Is ClCdBr linear or bent?

Let ρ be the departure of the Cl–Cd–Br angle of ClCdBr from 180°, in radians, and model the bend as motion in a whole plane with radius ρ. In cm⁻¹,

H = −0.234∇² + V, V = 6105ρ² − 611ρ⁴ + 162ρ⁶.

V was fitted to MP2/def2-TZVPP energies along a relaxed scan to ρ = 0.8 (rms error 0.9 cm⁻¹), and K = 0.234 comes from the mass-weighted length of that path's inner part; the rounded numbers define H. Its levels E(n, ℓ) have n radial nodes and angular momentum ℓ. Bound γ = 1 − 4[E(0,1) − E(0,0)]/[E(1,0) − E(0,0)], which is −1 for a harmonic linear molecule and +1 for a rigidly bent one. All claims are about this model, not about experiment.

Bounds, including derived ones, are rounded outwards (lower ones down, upper ones up). Slacks come from the printed numbers.

V is lowest at 180°, with harmonic quantum 2√(0.234·6105) = 75.59. Put t = ρ². The uncertainty relation in sector ℓ is ⟨−∇²⟩⟨t⟩ ≥ (ℓ + 1)², so a line under V(t) gives a bound. V exceeds its tangent at t = b by (−611 + 324b + 162t)(t − b)², which is nonnegative only for b ≥ 1.88. For ℓ = 0, b = 1.8859 gives −0.11 + 2√(0.234·5528.9469), so E(0,0) ≥ 71.8. For ℓ = 1, b = 1.886 gives −0.23 + 4√(0.234·5529.0081), so E(0,1) ≥ 143.6. For ℓ = 2, b = 1.886 gives −0.23 + 6√(0.234·5529.0081), so E(0,2) ≥ 215.

From above, the radial function ρ^p exp(−kt) has ⟨tʲ⟩ = (p + 1)…(p + j)/(2k)ʲ and kinetic energy 2Kk(1 + ℓ²/p), or 2Kk at ℓ = 0. For ℓ = 0, p = 0 and k = 80.7 give kinetic energy 37.76760 and ⟨V⟩ = 37.82528 − 0.04691 + 0.00023, so E(0,0) ≤ 75.5463. For ℓ = 1, p = 1 and k = 80.6 give kinetic energy 75.44160 and ⟨V⟩ = 75.74442 − 0.14108 + 0.00093, so E(0,1) ≤ 151.0459. For ℓ = 2, p = 2 and k = 80.6 give kinetic energy 113.16240 and ⟨V⟩ = 113.61663 − 0.28216 + 0.00232, so E(0,2) ≤ 226.4992.

Barta's bound, the least local energy Hψ/ψ of a nodeless radial function, can follow the shape of V. The function exp(−65.17108t)(1 + 0.259t)^(−60) has local energy

(75.5456 + 39.2335t + 5.16777t² − 11.6453t³ + 42.9295t⁴ + 10.8671t⁵)/(1 + 0.259t)²,

which dips to 75.54557 at t = 0 and 75.54575 at t = 0.17. The table gives its minimum, checked by Sturm's theorem, and each bound's slack, which is its distance to the opposite bound in the last row of the final table, relative to the zero-point energy 75.55.

ℓ | Barta's function | bound | slack | slack of the tangent | slack from above
0 | exp(−65.17108t)(1 + 0.259t)^(−60) | 75.5455 | 0.00091% | 5.0% | 0.00015%
1 | ρ exp(−70.207t)(1 + 0.402t)^(−26) | 150.993 | 0.070% | 9.9% | 7.9×10⁻⁵%
2 | ρ² exp(−67.5978t)(1 + 0.311t)^(−42) | 226.4926 | 0.0086% | 15% | 0.00011%

E(1,0) has a node, so Barta's bound does not reach it. Write V = −16.606 + 5537.66ρ² + (4.6 + 162ρ²)(ρ² − 1.9)², and replace the square of R = ρ² − 1.9 by RPR ≤ R², where P projects on N states of the oscillator in front (and likewise for ρR, with ρ times those states), as Bazley and Fox do. That lowers every level and leaves a finite matrix. With Ritz values from above, in N + 2 states:

N | E(0,0) | E(0,1) | E(0,2) | E(1,0) | γ | time
1 | [75.525, 75.547] | [150.998, 151.046] | [226.419, 226.500] | [203, 227] | [−1.38, −0.99] | 10 ms
2 | [75.546162, 75.546185] | [151.04576, 151.04585] | [226.49896, 226.49913] | [226.362, 226.453] | [−1.0025, −1.0012] | 10 ms
3 | [75.546184, 75.546185] | [151.04584, 151.04585] | [226.49912, 226.49913] | [226.45257, 226.45279] | [−1.00124, −1.00122] | 10 ms

So in this model ClCdBr is close to the linear limit. E(1,0) − E(0,2), which is zero for an oscillator, lies in [−0.04656, −0.04633].

Gaps and ratios use the printed bounds unless stated. Intermediate decimals and uncertified values are each rounded from full precision. The verdict uses the row N = 3.